Free energy of the spin-½ XYZ model on the square lattice with second neighbours at T = 25

The infinite square lattice with second neighbours has a site at each integer (x,y). Sites that differ by (1,0) or (0,1) share a bond of type 1, and those that differ by (1,−1) or (1,1) share a bond of type 2. Each site has Pauli matrices X, Y, Z, and H is the sum of XᵢXⱼ − 2 YᵢYⱼ + 3 ZᵢZⱼ over bonds of type 1 and 2 XᵢXⱼ − 4 YᵢYⱼ + 6 ZᵢZⱼ over bonds of type 2. Bound f = −T ln tr e^(−H/T) per site.

Bounds are rounded outwards (lower ones down, upper ones up). Gaps and their scale Δ come from the printed numbers, and Δ is rounded up.

Cover the lattice with copies of a tile of N sites. The product of their Gibbs states gives Nf ≤ −T ln tr e^(−H_tile/T) + ⟨cut bonds⟩ (Gibbs–Bogoliubov). For a lower bound, put bonds related by H's symmetries in one class, and divide each coupling in the tile by the share of its class that the tiles keep. H is then the mean of that tiling's symmetric images, and as f is concave in H, Nf is at least the scaled tile's free energy.

The tile 1 = (0,0), 2 = (1,1), repeated by (1,0) and (0,2), has these levels.
even number of ↓: on ↑↑, ↓↓, [6, 6; 6, 6] gives 0, 12
odd number of ↓: on ↑↓, ↓↑, [−6, −2; −2, −6] gives −8, −4
The trace is e^(0.32) + e^(0.16) + 1 + e^(−0.48) ≈ 4.16942, and the cut bonds average zero, so f ≤ −17.8472. It lacks a class of bond, and so gives no lower bound.

The tile 1 = (−1,−1), 2 = (0,0), 3 = (1,1), repeated by (1,0) and (0,3), has these levels.
even number of ↓: on ↑↑↑, ↑↓↓, ↓↑↓, ↓↓↑, [12, 6, 0, 6; 6, 0, −2, 0; 0, −2, −12, −2; 6, 0, −2, 0] gives −12.808, −3.645, 0, 16.452
odd number of ↓: on ↑↑↓, ↑↓↑, ↓↑↑, ↓↓↓, [0, −2, 0, 6; −2, −12, −2, 0; 0, −2, 0, 6; 6, 0, 6, 12] gives −12.808, −3.645, 0, 16.452
With them unrounded, the trace is 2e^(0.5123059) + 2e^(0.145789) + 2 + 2e^(−0.658094) ≈ 8.68785, so f ≤ −18.0160.

The tile 1 = (−1,−1), 2 = (0,−1), 3 = (−1,0), 4 = (0,0), repeated by (2,0) and (0,2), has these levels.
even number of ↓: the characteristic polynomial has the factor E³ − 8E² − 608E − 1536, and the levels are −19.336, −12 (×2), −8, −2.649, 0, 24, 29.985
odd number of ↓: −16, −4 (×2), 0 (×2), 8 (×3)
With them unrounded, the trace is e^(0.77) + e^(0.64) + 2e^(0.48) + e^(0.32) + 2e^(0.16) + … ≈ 17.9945, so f ≤ −18.0629. Scaling 1–2, 1–3, 2–4, 3–4 by 2 and 2–3, 1–4 by 4 makes the trace e^(2.71) + 3e^(1.92) + e^(1.28) + 3e^(0.64) + e^(0.11) + … ≈ 48.047, so f ≥ −24.2012.

These are the bounds from the tiles found to keep the most squared coupling, with times that leave out that search.
N | bonds kept | f ≥ | f ≤ | time
2 | 1 of 8 | – | −17.8472 | <0.01 s
3 | 2 of 12 | – | −18.0160 | <0.01 s
4 | 6 of 16 | −24.2012 | −18.0629 | 0.01 s
5 | 8 of 20 | −22.8541 | −18.3422 | 0.01 s
6 | 7 of 24 | – | −18.5467 | <0.01 s
7 | 14 of 28 | −22.2694 | −18.4628 | 0.03 s
8 | 17 of 32 | −21.8665 | −18.6137 | 0.05 s
9 | 12 of 36 | – | −18.7203 | 0.07 s
10 | 23 of 40 | −21.5254 | −18.7312 | 0.4 s

Now order the sites by y, then x. Give each a shield, a few earlier sites, and let h be its bonds to earlier sites. By strong subadditivity, f is at least the mean over sites of ⟨h⟩ − T[S(site and shield) − S(shield)]. Each term alone is at least −T ln λmax(R), where R is e^(−h/T) traced over the site.
(0,0) has the earlier neighbours (−1,0), (1,−1), (0,−1), (−1,−1), and R spans 2.000 to 2.620. Its shield then grows by (−2,0), (2,−1).
So −25 ln(2.620) gives f ≥ −24.08. The Markov entropy decomposition instead minimizes that mean over density matrices that agree wherever their images under H's symmetries overlap, with shields grown to k sites. Its gap to the best tiling's f ≤ −18.7312 is given relative to Δ = 2.70, the most that the best lower bound lets f lie below −T ln 2.
k | unknown averages | f ≥ | gap/Δ | time
4 | 93 | −20.8189 | 77% | 0.2 s
5 | 273 | −20.1442 | 52% | 1 s
6 | 1575 | −20.0235 | 48% | 130 s

These are some uncertified averages in the density matrices that attain those bounds, with a dash where none of them holds the sites.
average | k = 4 | k = 5 | k = 6
⟨XX⟩ on (0,0), (1,0) | −0.017 | −0.016 | −0.017
⟨YY⟩ on (0,0), (1,0) | 0.146 | 0.180 | 0.137
⟨ZZ⟩ on (0,0), (1,0) | −0.030 | −0.046 | −0.043
⟨XX⟩ on (0,0), (1,−1) | −0.017 | −0.027 | −0.029
⟨YY⟩ on (0,0), (1,−1) | 0.162 | 0.188 | 0.169
⟨ZZ⟩ on (0,0), (1,−1) | −0.366 | −0.251 | −0.260
⟨ZZ⟩ on (0,0), (−2,0) | 0.807 | 0.195 | 0.215
⟨ZZ⟩ on (−1,0), (1,−1) | 0.006 | 0.149 | 0.057
⟨ZZ⟩ on (1,−1), (−2,0) | – | −0.552 | −0.568

With translations as the only lattice symmetry, k = 4 gives −20.8294. For comparison, the high-temperature series −T ln 2 − 70T⁻¹ + 268T⁻² − 2725T⁻³ is no bound. It is set beside the bounds on f here.
T | k = 4 ≥ | tiles ≤ | series
100 | −70.273 | −69.694 | −69.991
50 | −36.512 | −35.395 | −35.972
25 | −20.819 | −18.731 | −19.874
25/2 | −14.776 | −11.275 | −13.944
25/4 | −13.402 | −8.851 | −19.833